Delsarte–Yudin and Cohn–Woo three-point bounds for 21 axes on ℝP³ with the Gaussian core exp(−8r²)

N = 21 undirected axes in ℝ⁴ act as classical particles. Two at an angle θ have the distance r = sin θ. (As unit quaternions they are orientations of a rigid body, and θ is half the rotation angle.) The energy E sums exp(−8r²) over all 210 pairs, and E₀ is its minimum.

Bounds are rounded outwards (lower ones down, upper ones up). The percentages that pairs and triples leave or close come from the printed bounds.

With t = cos²θ, a pair has f(t) = exp(8t − 8). The zonal polynomials of ℝP³ are P₁ = (4t − 1)/3, P₂ = (16t² − 12t + 1)/5, P₃ = (64t³ − 80t² + 24t − 1)/7, P₄ = (256t⁴ − 448t³ + 240t² − 40t + 1)/9, … By the addition theorem, each structure factor S_k = 1 + (2/21) Σ_pairs P_k(t) is a sum of squares. For h = Σ c_k P_k,
E = 220.5 c₀ − 10.5 h(1) + Σ_pairs (f − h) + 10.5 Σ_(k≥1) c_k S_k,
so E₀ ≥ 220.5 c₀ − 10.5 h(1) if h ≤ f and c₁, c₂, … ≥ 0.

Where should h touch f? The uniform moments are ⟨t^j⟩ = 1/4, 1/8, 5/64, 7/128, … If S₁ to S_m vanished, a particle's 20 partners would have Σ t^j = 21⟨t^j⟩ − 1 = 17/4, 13/8, 41/64, 19/128, … up to j = m. Rule m, the Gauss or Radau quadrature for these sums, puts w partners at each root t of a polynomial. As f's derivatives are nonnegative, its Hermite interpolant there is an h ≤ f. Each has c_k ≥ 0, and proves E₀ ≥ 10.5 Σ w f. The last column is the rule's own 1 + Σ w P_(m+1)(t), which no real configuration can make negative. All entries are calculated from the unrounded t and w.
m | polynomial | t (w) | f(t) | lower bound | S_(m+1)
1 | 80t − 17 | 0.213 (20) | 0.001836 | 0.385 | −2.3
2 | t(34t − 13) | 0 (8.88), 13/34 (11.12) | 0.0003355, 0.007146 | 0.8653 | −0.18
3 | 176t² − 72t + 1 | 0.014 (9.58), 0.395 (10.42) | 0.0003764, 0.007888 | 0.9007 | 3.0
At m = 4, the rule has a root outside (0, 1). Rule 3 has S₅ = 0.33, S₆ = 0.15, S₇ = 1.8, S₈ = 1.2, S₉ = 0.67, and nothing negative up to k = 16, so by duality those degrees add nothing.

For an explicit h of degree 3, round the nodes to 0.01, 0.01, 0.39, 0.39 (doubled where h is tangent). Calculated unrounded and shown to 6 decimals, f's divided differences are
order 0: 0.000363, 0.000363, 0.007597, 0.007597
order 1: 0.002907, 0.019036, 0.060776
order 2: 0.042444, 0.109843
order 3: 0.177366
h = 0.000363 + 0.002907(t − 0.01) + 0.042444(t − 0.01)² + 0.177366(t − 0.01)²(t − 0.39)
= 0.000332 + 0.00346t − 0.030276t² + 0.177366t³
= 0.011269 + 0.060391 P₁ + 0.059822 P₂ + 0.019399 P₃.
Here f − h = (t − 0.01)²(t − 0.39)² f⁽⁴⁾(ξ)/24 ≥ 0, h(1) = 0.150881 and E₀ ≥ 0.900.

Could real particles follow rule 3? Call its shells A, B. The polynomials ℓ_a = Σ ℓ_ak P_k that are 1 on shell a and 0 on the others are 0.3805 − 1.9721 P₁, 0.6195 + 1.9721 P₁. Sums of their products would be uniform averages, so a pair in shell c, at t, would carry 21 Σ ℓ_ak ℓ_bk P_k(t)/n_k − ℓ_a(1)δ_bc − ℓ_b(1)δ_ac triangles with the other sides a and b, where n_k = 1, 9 counts harmonics. The table uses the unrounded t and ℓ.
ab on c | Gram determinant (best signs) | count
AA on A | 0.96 | 3.373
AB on A | 0.595 | 5.209
BB on A | 0.291 | 5.209
AA on B | 0.595 | 4.791
AB on B | 0.291 | 4.791
BB on B | 0.312 | 4.627
The counts aren't all integers.

For three distinct particles x, y, z let u = x·y, v = x·z, p = y·z − uv and q = (1 − u²)(1 − v²). The zonal polynomials of the azimuths about x become Q₀ = 1, Q₁ = p, Q₂ = (3p² − q)/2, Q₃ = (5p³ − 3pq)/2, Q₄ = (35p⁴ − 30p²q + 3q²)/8, Q₅ = (63p⁵ − 70p³q + 15pq²)/8, … Averaged over triples, for i, j of the parity of k, M_k[i, j] = 19⟨u^i v^j Q_k⟩ + ⟨u^(i+j) (1 − u²)^k⟩ is positive semidefinite, by the same addition theorem, and the Gram determinant requires q ≥ p². A semidefinite program adds this up to total degree D, and interval arithmetic verifies its bound.
D | moments | nearest shells t (w) with w > 0.06, uncertified | lower bound | seconds
12 | 33 | 0 (3.4), 0.02 (6.2), 0.38 (6.6), 0.41 (3.8) | 0.9038 | 0.3
16 | 63 | 0 (4.7), 0.03 (4.8), 0.18 (0.5), 0.4 (9.9), 0.5 (0.1) | 0.9165 | 0.7
20 | 107 | 0.001 (4.4), 0.03 (5), 0.15 (0.5), 0.34 (2.2), 0.41 (7.9) | 0.9256 | 4.4
24 | 168 | 0.01 (7.3), 0.06 (2.6), 0.33 (1.7), 0.41 (8.5) | 0.9265 | 35

The best of 1000 numerical descents has, numerically, 4 kinds of site (8 + 6 + 6 + 1). Its pairs lie at t = 0 (×45), 0.021 (×24), 0.028 (×12), 0.032 (×4), 0.046 (×12), 0.166 (×6), 1/4 (×12), 0.368 (×12), 0.393 (×24), 0.411 (×8), 0.417 (×24), 0.443 (×24), 0.446 (×3), where f = 0.0003355, 0.0003958, 0.0004182, 0.0004335, 0.0004839, 0.001266, 0.002479, 0.006394, 0.007782, 0.008951, 0.009430, 0.01164, 0.01192 (at the unrounded t). Its verified energy gives 0.9265 ≤ E₀ ≤ 0.9511. Pairs alone leave 5.3% of the upper bound. Triples close 6.2% of that at D = 12, 31.3% at D = 16, 49.4% at D = 20 and 51.2% at D = 24, leaving 2.6%.

At D = 16 the gain over pairs (uncertified) falls to 61% without M₁, 58% without M₂, 90% without M₃ and 67% without M₄. It stays above 95% without any one of q ≥ p², M₀ and M₅. These tests don't cover the other constraints. At D = 24, S₁ to S₅ are 0.00011, 0.00033, 0.086, 2.8, 0.45 in the relaxed optimum and 7.5×10⁻⁵, 0.022, 0.093, 2.7, 0.44 in the trial.